A spin-8 Bose gas with collision energies 4, 0, 1, 0, 6, 6, 2, 1, 7: bounds for all particle numbers

N bosons of spin f = 8 share one spatial mode, so each has 17 states. With n_F the number of pairs of total spin F = 0, 2, 4, 6, 8, 10, 12, 14, 16,
H = 4 n₀ + n₄ + 6 n₈ + 6 n₁₀ + 2 n₁₂ + n₁₄ + 7 n₁₆.
Bound the ground-state energy E_N for every N, and the energy per pair e = lim 2E_N/N².

Bounds are rounded outwards (lower ones down, upper ones up), and the certificate's constant and x_F terms down. Gaps and percentages come from the printed numbers, and pair fractions are rounded to sum to 1.

The energy per pair is linear in the fractions x_F of pairs with each F, and any condensate bounds it from above. In one Zeeman state the x_F are squared Clebsch–Gordan coefficients, and the energies are about 7 for |8⟩, 4.097 for |7⟩, 3.751 for |6⟩, 4.640 for |5⟩, 4.892 for |4⟩, 3.895 for |3⟩, 3.720 for |2⟩, 3.508 for |1⟩ and 3.691 for |0⟩. The lowest has x = (0, 36/323, 360/4199, 630/7429, 504/5681, 2156/22287, 24024/215441, 33033/230299, 327184/1178589). Among all superpositions of two Zeeman states, the following have the two lowest interior minima. The state √p |6⟩ + √(1 − p) |−1⟩ has at most 3.7514 p² + 3.5082 (1 − p)² + 4.2248 p(1 − p), which is at most 2.867 at p = 23/50. The state √p |3⟩ + √(1 − p) |−2⟩ has at most 3.8949 p² + 3.7198 (1 − p)² + 3.9449 p(1 − p), which is at most 2.888 at p = 0.476. Varying all 17 amplitudes gives e ≤ 2.584, with x ≈ (0, 0.04137, 0.00890, 0.23398, 0.00377, 0.15082, 0.18656, 0.22469, 0.14991).

For k = 1, …, 16, the rank-k multipole's square, N + 2 Σ R_k(F) n_F with the 6j symbol R_k(F) = 17{8 8 F; 8 8 k}, isn't negative. So G_k = Σ R_k(F) x_F ≥ −1/(N − 1), which tends to 0. Minimizing over the x_F under such conditions bounds e from below. Start from e ≥ 0 at x₂ = 1, and each time impose the violated one that gains most. Only the closest runners-up are named, and bounds come from the unrounded minima.
1. G₁ = (−72 x₀ − 69 x₂ − 62 x₄ − 51 x₆ − 36 x₈ − 17 x₁₀ + 6 x₁₂ + 33 x₁₄ + 64 x₁₆)/72 is −23/24 there. Imposing G₁ ≥ 0 gives e ≥ 0.607, at x₆ = 11/28 and x₁₄ = 17/28. In its place, G₁₂ (which was −0.49) would give 0.381, G₁₀ (which was −0.42) would give 0.305 and G₇ (which was −0.054) would give 0.114.
2. G₃ = (−1596 x₀ − 1211 x₂ − 469 x₄ + 301 x₆ + 714 x₈ + 505 x₁₀ − 231 x₁₂ − 735 x₁₄ + 784 x₁₆)/1596 is −0.206 there. Imposing G₃ ≥ 0 gives e ≥ 1.578, at x₆ = 21/46, x₁₄ = 23/62 and x₁₆ = 123/713. In its place, G₁₂ (which was −0.081) would give 0.761, G₄ (which was −0.34) would give 0.675 and G₁₃ (which was −0.079) would give 0.633.
3. G₁₃ ≈ −x₀ + 0.3969 x₂ − 0.095 x₄ − 0.202 x₆ + 0.354 x₈ + 0.202 x₁₀ + 0.0282 x₁₂ + 0.001 x₁₄ + 5×10⁻⁶ x₁₆ is −0.092 there. Imposing G₁₃ ≥ 0 gives e ≥ 2.262, at x₆ ≈ 0.298, x₈ ≈ 0.169, x₁₄ ≈ 0.414 and x₁₆ ≈ 0.119. In its place, G₁₂ (which was −0.096) would give 2.039.
4. G₁₂ ≈ x₀ − 0.4939 x₂ + 0.3465 x₄ − 0.2138 x₆ − 0.008 x₈ + 0.343 x₁₀ + 0.0961 x₁₂ + 0.0055 x₁₄ + 4×10⁻⁵ x₁₆ is −0.0628 there. Imposing G₁₂ ≥ 0 gives e ≥ 2.298, at x₆ ≈ 0.212, x₈ ≈ 0.083, x₁₂ ≈ 0.471, x₁₄ ≈ 0.130 and x₁₆ ≈ 0.104. In its place, G₄ (which was −0.25) would give 2.292.
5. G₂ = (2280 x₀ + 1999 x₂ + 1390 x₄ + 565 x₆ − 300 x₈ − 965 x₁₀ − 1126 x₁₂ − 415 x₁₄ + 1600 x₁₆)/2280 is −0.142 there. Imposing G₂ ≥ 0 gives e ≥ 2.452, at x₄ ≈ 0.0552, x₆ ≈ 0.2073, x₈ ≈ 0.1119, x₁₂ ≈ 0.2583, x₁₄ ≈ 0.2269 and x₁₆ ≈ 0.1404. In its place, G₇ (which was −0.15) would give 2.380.
6. G₄ = (8892 x₀ + 5421 x₂ − 217 x₄ − 3759 x₆ − 2466 x₈ + 1885 x₁₀ + 3081 x₁₂ − 2535 x₁₄ + 2704 x₁₆)/8892 is −0.0525 there. Imposing G₄ ≥ 0 gives e ≥ 2.462, at x₂ ≈ 0.01192, x₄ ≈ 0.05292, x₆ ≈ 0.20037, x₈ ≈ 0.08967, x₁₂ ≈ 0.31322, x₁₄ ≈ 0.17968 and x₁₆ ≈ 0.15222. In its place, G₇ (which was −0.024) would give 2.455.
7. G₇ = (−511290 x₀ − 27807 x₂ + 214705 x₄ − 106035 x₆ − 79875 x₈ + 162565 x₁₀ − 159159 x₁₂ + 200265 x₁₄ + 16900 x₁₆)/511290 is −0.0561 there. Imposing G₇ ≥ 0 gives e ≥ 2.490, at x₂ ≈ 0.030, x₄ ≈ 0.020, x₆ ≈ 0.231, x₈ ≈ 0.027, x₁₀ ≈ 0.099, x₁₂ ≈ 0.235, x₁₄ ≈ 0.210 and x₁₆ ≈ 0.148. In its place, G₆ (which was −0.00096) would give 2.465.
All 16 now hold. As Σ x_F = 1,
4 x₀ + x₄ + 6 x₈ + 6 x₁₀ + 2 x₁₂ + x₁₄ + 7 x₁₆ ≥ 2.4898 + 1.572 G₁ + 4.58 G₃ + 7.389 G₁₃ + 3.206 G₁₂ + 0.9938 G₂ + 0.488 G₄ + 0.4931 G₇ + 10.8565 x₀,
so for every N, 2.4898 N(N − 1) − 18.7219 N ≤ 2E_N ≤ 2.584 N(N − 1). This certificate is rounded. The unrounded one, which isn't printed, proves the stronger 2.490.

Unrounded, the best condensate has, for k ≤ 8, G₁ ≈ 0.0013, G₂ ≈ 0.0075, G₃ ≈ 0.0027, G₄ ≈ 0.0032, G₅ ≈ 0.11, G₆ ≈ 0.020, G₇ ≈ 0.035, G₈ ≈ 0.15. With its energy rounded up to 2.584, the excess of 0.0942 over 2.4898 comes from the certificate's terms (multiplier times value in the unrounded state), led by 7.389·0.00561 for G₁₃ (44%), 0.4931·0.0352 for G₇ (18%), 4.58·0.00269 for G₃ (13%), 3.206·0.00350 for G₁₂ (12%) and 0.9938·0.00752 for G₂ (8%).

Any q of the bosons have at least the q-particle ground energy, so that energy per pair also bounds e. It can be taken for the plain H, or after subtracting the best multiples of the G_k.
q | levels | e ≥, plain | e ≥, with G_k | gap | time
2 | 9 | 0.000 | 2.490 | 9.2% | 3 ms
3 | 41 | 0.509 | 2.490 | 9.2% | 0.2 s
4 | 177 | 1.140 | 2.490 | 9.2% | 0.6 s
Gaps are shares of 551/153 − 2.584, the gain over the mean pair energy. So 2.490 ≤ e ≤ 2.584, with the lower bound from the unrounded certificate. With the energy capped at that upper bound, the linear program proves that the optimal condensate has x₀ ≤ 0.008 and a spin per boson, √(72 G₁), of at most 2.08.

At finite N, the bounds on E_N are:
N | ≥ (same certificate) | ≥ (linear program at this N) | ≤ (diagonalization) | ≤ (condensate)
4 | −22.6 | 1.9 | 6.9 | 15.6
5 | −22.0 | 4.1 | 12.6 | 25.9
6 | −18.9 | 8.3 | 24.9 | 38.8
8 | −5.2 | 23.1 | 53.2 | 72.4